Band bottom of a centred rectangular array of quantum dots with plane group c2mm

A particle in the infinite continuum has H = −∇²/(4π²) + V. The cell is spanned by perpendicular vectors of lengths 1 and 1.5, with the extra translation (1/2, 1/2). With centres in fractional coordinates, V = −6 in squares of side 0.1 (parallel to the axes) centred at (1/4, 0.15), (1/4, 0.35), (1/4, 0.65) and (1/4, 0.85); V = −6 in a square of side 0.22 (parallel to the axes) centred at (0, 0); and V = 0 elsewhere. Bound its least energy E₀.

Bounds are rounded outwards (lower ones down, upper ones up), and each term in a sum's upper bound is rounded up. Percentage widths come from the printed numbers.

The squares fill f = 8×0.1²/1.5 ≈ 0.05333 and 2×0.22²/1.5 ≈ 0.06453 of the cell. So ⟨V⟩ ≈ −0.7072, its variance is σ² ≈ 3.743, and −6 ≤ E₀ ≤ −0.70. Wave vectors are listed in the reciprocal basis, so exp(2πi G·r) is periodic for integers G = (h, j) with h + j even, and |G|² = h² + (4/9)j². The ground state is periodic, and every wave but the constant has kinetic energy t = |G|² ≥ 13/9. Temple's bound fails, since 13/9 − 6 doesn't exceed ⟨V⟩. Capping all those t at 13/9 lowers H to 13/9 + V minus 13/9 times the projector on the constant. So E is a lower bound if 13/9 + V − E is positive, with harmonic mean at least 13/9. At E = −4.77 that mean is 1/(0.05333/(13/9 − 1.23) + 0.06453/(13/9 − 1.23) + 0.88214/(13/9 + 4.77)) ≈ 1.446.

The Fourier coefficients are V(G) = Σ V f F S, where F is the product of sin x/x at x = π × side × each Cartesian component of G, and S is the mean of exp(−2πi G·r) over the centres. Let w sum |V(G)|² over a set of equivalent G, so that by Parseval the w total σ². Off the constant, H ≥ t − 6, so by the Schur complement any E below −41/9 with Σ w/(t − 6 − E) ≤ ⟨V⟩ − E is a lower bound. Try E = −4.7, with F and w calculated from unrounded values:

G | count | t | F | S | w | w/(t − 1.3) ≤
(1, 1) | 4 | 13/9 | 0.976, 0.890 | 0, 1 | 0.4750 | 3.289
(0, 2) | 2 | 16/9 | 0.971, 0.864 | −0.309, 1 | 0.114 | 0.239
(2, 0) | 2 | 4 | 0.935, 0.711 | −1, 1 | 0.00117 | 0.001
(1, 3) | 4 | 5 | 0.920, 0.655 | 0, 1 | 0.2576 | 0.070
(2, 2) | 4 | 52/9 | 0.908, 0.614 | 0.309, 1 | 0.4294 | 0.096
(0, 4) | 2 | 64/9 | 0.887, 0.523 | −0.809, 1 | 0.00149 | 0.001
(3, 1) | 4 | 85/9 | 0.852, 0.408 | 0, 1 | 0.0997 | 0.013
(2, 4) | 4 | 100/9 | 0.830, 0.371 | 0.809, 1 | 0.5144 | 0.053

The remaining 1.85, or 49% of σ², has t ≥ 109/9 and adds at most 0.172. The total, 3.934, is under ⟨V⟩ − E ≥ 3.992, so E₀ ≥ −4.7, which beats −4.77.

Now keep all waves below t = Λ, and write [g] for a function's matrix in them. Schur's bound subtracts ([V²] − [V]²)/(Λ − 6 − E) from [V]. Capping the kinetic energy at Λ replaces [V] by [1/(Λ + V − E)]⁻¹ − Λ + E, since a positive g is at least [1/g]⁻¹. Either way, E is a lower bound if t plus that matrix has no eigenvalue below E.

waves | Λ | Ritz (upper) | Schur | capped | width/(⟨V⟩ − E₀) | time
1 | 13/9 | −0.70 | −5.37 | −4.77 | 256% | 5 ms
7 | 4 | −1.30 | −4.49 | −3.45 | 135% | 6 ms
23 | 100/9 | −2.03 | −2.75 | −2.52 | 31% | 6 ms
69 | 277/9 | −2.273 | −2.354 | −2.345 | 4.5% | 15 ms
201 | 85 | −2.294 | −2.309 | −2.309 | 0.94% | 67 ms
597 | 256 | −2.2974 | −2.3004 | −2.3004 | 0.19% | 0.7 s

So −2.3004 ≤ E₀ ≤ −2.2974. The table's percentages take ⟨V⟩ − E₀ as 1.5902. From 69 waves on, the width falls about as Λ^−1.5. The Ritz state has kinetic energy 1.8, and 0.78% and 68% of its weight in the two sets of squares, which fill 5.3% and 6.5%.

Second-order perturbation theory has Σw/t ≈ 0.329 + 0.064 + 0.0003 + 0.052 + 0.074 + 0.0002 + 0.011 + 0.046, plus at most 0.153. Its energy, in [−1.44, −1.28], is provably too high.

At other strengths:

V scaled by | ⟨V⟩ | capped, one wave | E₀ from 201 waves
−1 | 0.71 | 0.13 | [0.390, 0.394]
0.25 | −0.18 | −0.54 | [−0.230, −0.229]
1 | −0.71 | −4.77 | [−2.309, −2.294]
4 | −2.83 | −22.74 | [−18.02, −17.89]